The monomer–dimer gas on the prismatic pentagonal lattice

The infinite prismatic pentagonal lattice has sites A, B and C in each cell (r₁,r₂). The bonds are A–B, A–B(−1,0), A–C(0,−1), B–C, C–C(1,0) and their translates, where a bare letter means cell 0. Dimers cover bonds, no two sharing a site, with activity z = 1. Bound the pressure p = lim (ln Z)/N per site.

Bounds are rounded outwards (lower ones down, upper ones up). Gaps and percentages come from the printed numbers.

By Heilmann–Lieb the matching polynomial's roots are real, with squares x ≤ 4(4 − 1) = 12. So p is the mean of g(x) = ½ ln(1 + x), whose derivatives alternate in sign. By Godsil, ⟨xᵏ⟩ counts closed walks of length 2k on the tree of self-avoiding paths.

From A or B, the paths of 1, 2, … steps number 3, 7, 18, 44, 96, and the closed walks of 2, 4, … steps 3, 3² + 2×2 + 3 = 16, 3³ + 2×3×7 + 2×2² + 3² + 18 = 104, then 752 and 5800.
From C, the paths of 1, 2, … steps number 4, 10, 22, 50, 114, and the closed walks of 2, 4, … steps 4, 4² + 2×2 + 2×3 = 26, 4³ + 2×4×10 + 2×2² + 2×3² + 22 = 192, then 1506 and 12240.
With two rings of 5 bonds per cell, the mean first departs from that on the tree of all non-reversing paths at k = 5: 23860/3 − 10×2/3 = 23840/3.

For k = 0, 1, …, the moments mₖ = ⟨xᵏ⟩ begin 1, 10/3, 58/3, 400/3, 3010/3, 23840/3, 195136/3, 544608. The means of (12 − x)xᵏ begin 26/3, 62/3, 296/3, 1790/3, 12280/3, 90944/3.

A Gauss, Radau or Lobatto rule replaces the spectrum by a few weighted nodes with the same moments up to order K, fixing none, one or both ends of x's range as nodes. The others are the roots of a polynomial that is orthogonal under the weight which vanishes at those ends. The rule integrates a Hermite interpolant of g, whose remainder has one sign, so rules with a node at 0 give lower bounds and the others upper bounds.
K = 1: Lobatto gives (13/18) g(0) + (5/18) g(12), so p ≥ 0.356.
   Gauss gives g(10/3), so p ≤ 0.734.
K = 2: Radau gives (37/87) g(0) + (50/87) g(29/5), so p ≥ 0.550.
   Radau gives (338/375) g(31/13) + (37/375) g(12) ≈ 0.54947 + 0.12654, so p ≤ 0.677.
K = 3: Lobatto gives (107/296) g(0) + 0.5991 g(148/31) + (53/1344) g(12) ≈ 0 + 0.5252 + 0.0506, so p ≥ 0.575.
   Gauss, from the roots of 37x² − 310x + 318, gives 0.64300 g(1.1967) + 0.3570 g(7.182) ≈ 0.2530 + 0.3752, so p ≤ 0.629.
K = 4: Radau, from the roots of 53x² − 575x + 1215, gives (323/1215) g(0) + 0.4944 g(2.875) + 0.2398 g(7.974) ≈ 0 + 0.3348 + 0.2631, so p ≥ 0.597.
   Radau, from the roots of 107x² − 783x + 649, gives 0.57699 g(0.95296) + 0.40685 g(6.3648) + 0.016164 g(12) ≈ 0.19310 + 0.40618 + 0.02073, so p ≤ 0.621.
K = 5: Lobatto, from the roots of 5841x² − 57880x + 107695, gives 0.2426 g(0) + 0.4692 g(2.483) + 0.28203 g(7.4266) + 0.006152 g(12) ≈ 0 + 0.29276 + 0.30056 + 0.00789, so p ≥ 0.6012.
   Gauss, from the roots of 2907x³ − 38090x² + 121535x − 56310, gives 0.438219 g(0.556145) + 0.38305 g(4.1461) + 0.178731 g(8.40058) ≈ 0.096893 + 0.313764 + 0.200248, so p ≤ 0.6110.
K = 6: Radau, from the roots of 28155x³ − 437037x² + 1916200x − 2107135, gives 0.1970 g(0) + 0.375125 g(1.66251) + 0.28749 g(5.1955) + 0.14034 g(8.6645) ≈ 0 + 0.18367 + 0.26217 + 0.15918, so p ≥ 0.6050.
   Radau, from the roots of 470223x³ − 5748651x² + 16639544x − 6605777, gives 0.4045 g(0.4705) + 0.3823 g(3.712) + 0.2109 g(8.043) + 0.002335 g(12) ≈ 0.0780 + 0.2963 + 0.2322 + 0.0030, so p ≤ 0.6095.

Gaps are relative to the last row's midpoint, p ≈ 0.607, and some odd K are skipped.
K | p ≥ | p ≤ | gap/p
6 | 0.6050 | 0.6095 | 0.74%
7 | 0.6056 | 0.6078 | 0.36%
8 | 0.60647 | 0.60745 | 0.16%
10 | 0.60679 | 0.60702 | 0.038%
12 | 0.606869 | 0.606923 | 0.0089%
14 | 0.606886 | 0.606899 | 0.0021%
16 | 0.6068901 | 0.6068934 | 0.00054%
These rules and 16 exact moments took 0.3 s. The Mayer series begins 5/3 − 29/6 + 200/9 − 1505/12 ≈ −106.4, with growing terms. At K = 8, knowing only x ≤ 24 gives p ≤ 0.60760, and having no ceiling p ≤ 0.60774, which multiply the gap by 1.2 and 1.3.

The covered share of the sites is ρ = ⟨zx/(1 + zx)⟩. Its derivatives in x alternate too, and the rules without the top node are Padé approximants. These are the first few.
ρ ≤ 10z/(3 + 10z) ≤ 0.7693
ρ ≥ 50z/(15 + 87z) ≥ 0.4901
ρ ≤ (370z + 954z²)/(111 + 930z + 954z²) ≤ 0.6637
ρ ≥ (530z + 2676z²)/(159 + 1725z + 3645z²) ≥ 0.5798
ρ ≤ (29070z + 212294z² + 168930z³)/(8721 + 114270z + 364605z² + 168930z³) ≤ 0.6250
K = 16 gives 0.609530 ≤ ρ ≤ 0.609564. The Bethe approximation, which ignores rings, gives p ≈ 0.60724, and that lies 0.057% of p above the upper bound.